Ground-state bootstrap of a Fermi–Pasta–Ulam–Tsingou chain with fixed ends

On the whole of ℝ², with ħ = 1, H = ½(p_x² + p_y²) + V and
  V = 0.5[x² + (y − x)² + y²] + 0.1[x³ + (y − x)³ − y³] + [x⁴ + (y − x)⁴ + y⁴] − 2x².
Bound the ground energy E₀ on both sides.

Bounds, including derived ones, are rounded outwards (lower ones down, upper ones up). Widths, growth factors and percentages come from the printed numbers, and keep two significant digits.

Expanded, V = 2x⁴ − 4x³y + 6x²y² − 4xy³ + 2y⁴ + 0.3x²y − 0.3xy² − x² − xy + y². The partial derivatives of V are
  V_x = 8x³ − 12x²y + 12xy² − 4y³ + 0.6xy − 0.3y² − 2x − y
  V_y = −4x³ + 12x²y − 12xy² + 8y³ + 0.3x² − 0.6xy − x + 2y
Stationarity, ⟨[H, O]⟩ = 0, gives
  O = xp_x: ⟨p_x²⟩ = 8⟨x⁴⟩ − 12⟨x³y⟩ + 12⟨x²y²⟩ − 4⟨xy³⟩ + 0.6⟨x²y⟩ − 0.3⟨xy²⟩ − 2⟨x²⟩ − ⟨xy⟩
  O = yp_y: ⟨p_y²⟩ = −4⟨x³y⟩ + 12⟨x²y²⟩ − 12⟨xy³⟩ + 8⟨y⁴⟩ + 0.3⟨x²y⟩ − 0.6⟨xy²⟩ − ⟨xy⟩ + 2⟨y²⟩
  O = p_x: 8⟨x³⟩ − 12⟨x²y⟩ + 12⟨xy²⟩ − 4⟨y³⟩ + 0.6⟨xy⟩ − 0.3⟨y²⟩ − 2⟨x⟩ − ⟨y⟩ = 0
  O = p_y: −4⟨x³⟩ + 12⟨x²y⟩ − 12⟨xy²⟩ + 8⟨y³⟩ + 0.3⟨x²⟩ − 0.6⟨xy⟩ − ⟨x⟩ + 2⟨y⟩ = 0
So E₀ = ⟨ε⟩, with ε = 6x⁴ − 12x³y + 18x²y² − 12xy³ + 6y⁴ + 0.75x²y − 0.75xy² − 2x² − 2xy + 2y².

Every state has ⟨O†O⟩ ≥ 0, and the ground state also has ⟨O†[H, O]⟩ ≥ 0, as O cannot lower its energy. For O = ∂_x + W, with a polynomial W, these are ⟨P⟩ ≥ 0 and ⟨N⟩ ≥ 0, where
  P = xV_x + W² − W_x, N = ½V_xx − 2WV_x + 0.5|∇W|², and likewise in the other variables.

From below:
  O = ∂_x + 1.4x − 0.9y + 0.1xy: P₁ = 8x⁴ − 12x³y + 12.01x²y² − 4xy³ + 0.88x²y − 0.48xy² − 0.04x² − 3.52xy + 0.81y² − 0.1y − 1.4
  O = ∂_y − 0.9x + 2.4y + 0.1x² − 0.1xy: P₂ = 0.01x⁴ − 4.02x³y + 12.01x²y² − 12xy³ + 8y⁴ − 0.18x³ + 0.96x²y − 1.08xy² + 0.81x² − 5.32xy + 7.76y² + 0.1x − 2.4
  ε − 0.5P₁ − 0.5P₂ = 1.995x⁴ − 3.99x³y + 5.99x²y² − 4xy³ + 2y⁴ + 0.09x³ − 0.17x²y + 0.03xy² − 2.385x² + 2.42xy − 2.285y² − 0.05x + 0.05y + 1.9
This equals 1.16 + vᵀGv, where the positive pivots of G's Gaussian elimination show that it is a sum of squares:
  v = (y², xy, x², y, x, 1), G = [2, −2, 1.91, 0, 0.0313, −1.17; −2, 2.17, −1.995, −0.0163, −0.0402, 1.21; 1.91, −1.995, 1.995, −0.0448, 0.045, −1.2; 0, −0.0163, −0.0448, 0.055, 0, 0.025; 0.0313, −0.0402, 0.045, 0, 0.015, −0.025; −1.17, 1.21, −1.2, 0.025, −0.025, 0.74], pivots ≈ 2.0, 0.17, 0.13, 0.032, 0.013, 0.015
Hence E₀ ≥ 1.16.

Give weight 1 to x and y and weight 2 to each momentum. Both conditions, for all O up to a total weight, and stationarity, for products of two such O, form a semidefinite program in the moments. Its least and greatest ⟨H⟩ bound E₀, and its duals are checked exactly. The width between the bounds is relative to the zero-point energy, E₀ − min V ≈ 2.04.

constraints | free moments | lower | upper | width | seconds
⟨V⟩ with position moments only | 14 | −0.3799 | none | — | 0.02
weight 2, without ⟨O†[H, O]⟩ ≥ 0 | 11 | 1.22 | none | — | 0.02
weight 2 (8 operators) | 15 | 1.22 | 2.17 | 0.47 | 0.04
weight 3 (16 operators) | 33 | 1.6537 | 1.721 | 0.033 | 0.1
weight 4 (30 operators) | 50 | 1.659303 | 1.65990 | 2.9×10⁻⁴ | 0.5
weight 5 (50 operators) | 83 | 1.65932598 | 1.6593272 | 6.0×10⁻⁷ | 3
weight 6 (80 operators) | 113 | 1.65932605 | 1.65932607 | 9.8×10⁻⁹ | 11

Trial states give E₀ ≤ 1.92 (Hartree product) and E₀ ≤ 1.65932606 (44 oscillator states a variable). The bootstrap's upper bound passes the first at weight 3.

With constraints left out at weight 4, each bound's distance from the opposite end of the best interval, [1.65932605, 1.65932606], grows by the factor in brackets:

restriction | lower | upper
momenta appear in no product | 1.645 (×620) | 2.15 (×850)
no product of two momenta | 1.65910 (×9.8) | 1.6606 (×2.2)
no O above weight 2 mixes variables | 1.636 (×1000) | 1.713 (×94)
⟨O†O⟩ only without momenta | 1.32 (×15000) | 1.725 (×110)
⟨O†[H, O]⟩ ≥ 0 only to weight 3, stationarity kept | 1.6537 (×240) | 1.721 (×110)

The same constraints bound other means. The further columns are uncertified.

mean of | certified at weight 4 | a loose optimum at weight 2, without ⟨O†[H, O]⟩ ≥ 0 | Hartree product state
x | [−0.0050, −0.0037] | −0.0089 | 0.0059
y | [−0.00571, −0.00497] | −0.0091 | −0.0044
x² | [0.31947, 0.32002] | 0.48 | 0.23
y² | [0.23039, 0.23060] | 0.27 | 0.17
xy | [0.11644, 0.11675] | 0.17 | 0 within 10⁻⁴
x⁴ | [0.26644, 0.26672] | 0.27 | 0.14
p_x² | [1.00159, 1.00232] | 0.68 | 1.13

The covariance of x and y is in [0.11641, 0.11674], so they are correlated. The variance of x is at least 0.319, so the dipole sum rule makes its polarizability at least 4 × 0.319² ≥ 0.407. A Gaussian with variances 0.22 and 0.17, centred at (0.01, 0), gives E₀ ≤ 1.942, above the best upper bound by 14% of the zero-point energy.